Two strictly correlated electrons in a double dot

In the continuous plane, the density ρ is a sum of normalized Gaussians ∝ exp(−a|r − R|²) with centres R on the z axis: weight 1.1 with a = 1 at z = 0 and weight 0.9 with a = 1 at z = 4. At distance d the two electrons repel with 1/d. V is the least mean repulsion of any plan, a joint distribution of their positions with density ρ.

Bounds on V are rounded outwards (lower ones down, upper ones up). Percentages come from the printed numbers.

Let s be the distance from the z axis. Each electron has ⟨z⟩ = 1.8, a variance of 4.46 in z, and ⟨s²⟩ = 0.500. The mean d² is at most 4(4.46 + 0.500), which would need a fixed centre of mass. As 1/d is falling and convex in d², V ≥ 0.2245, which misses by 8.1% of V (in percentages, the best upper bound below stands for V). Independent electrons would repel by 0.761 (uncertified).

Putting them on opposite sides of the axis keeps ρ and maximizes d² = (z − z′)² + (s + s′)², which leaves a transport problem in the half-plane of (z, s). On a mesh, a plan that pairs cells gives an upper bound. A bilinear Kantorovich potential with u(r) + u(r′) ≤ 1/d everywhere gives V ≥ ∫ρu. Both allow for the curvature of 1/d, at most 2/d³, inside the cells, and for the density beyond the mesh.
cells | V ≥ | V ≤ | gap/V | time
18×6 | 0.2291 | 0.2465 | 7.1% | 0.1 s
30×10 | 0.2412 | 0.2451 | 1.6% | 0.3 s
48×16 | 0.24345 | 0.24458 | 0.46% | 4 s
72×24 | 0.24396 | 0.24441 | 0.18% | 32 s
108×36 | 0.244138 | 0.244330 | 0.079% | 350 s

Moving the dots, with their shapes fixed (72×24 cells):
centres | V ≥ | V ≤
0, 1 | 0.5055 | 0.5074
0, 2 | 0.3935 | 0.3946
0, 6 | 0.1772 | 0.1776

The rest is uncertified, from the finest mesh. For an electron at a given z, the table has the density per unit length, the mean number to its left, its partner's mean position and distance, u on and off the axis, and half the Hartree potential on the axis, which an independent partner would give. Only the potentials' slopes are comparable.
z | per length | number to the left | partner's z | distance | u, s = 0 | u, s = 0.6 | ½v_H
−1 | 0.23 | 0.09 | 2.7 | 3.9 | 0.144 | 0.139 | 0.72
−0.5 | 0.48 | 0.26 | 3.4 | 4.1 | 0.172 | 0.168 | 0.96
0 | 0.62 | 0.55 | 3.9 | 4.2 | 0.199 | 0.194 | 1.09
0.5 | 0.48 | 0.84 | 4.2 | 4.2 | 0.226 | 0.220 | 1.00
1 | 0.23 | 1.01 | 3.2 | 4.1 | 0.251 | 0.243 | 0.78
1.5 | 0.07 | 1.08 | −1.1 | 3.1 | 0.223 | 0.205 | 0.61
2 | 0.02 | 1.10 | −1.1 | 3.4 | 0.175 | 0.164 | 0.55
2.5 | 0.05 | 1.12 | −1.0 | 3.8 | 0.138 | 0.129 | 0.58
3 | 0.19 | 1.17 | −0.8 | 4.0 | 0.106 | 0.099 | 0.70
3.5 | 0.40 | 1.32 | −0.4 | 4.2 | 0.077 | 0.072 | 0.87
4 | 0.51 | 1.55 | −0.1 | 4.3 | 0.049 | 0.045 | 0.94
4.5 | 0.40 | 1.78 | 0.3 | 4.3 | 0.022 | 0.019 | 0.83
5 | 0.19 | 1.93 | 0.7 | 4.4 | −0.004 | −0.007 | 0.63

The plan has a correlation coefficient of −0.72 along the axis and −0.90 across it. Its mean d² is 17.26, against the limit of 19.8, and d has mean 4.137 and spread 0.38. With 1.10 electrons below z = 2, both lie on one side of it with probability 0.10; the least possible is 0.10, and independence gives 0.51.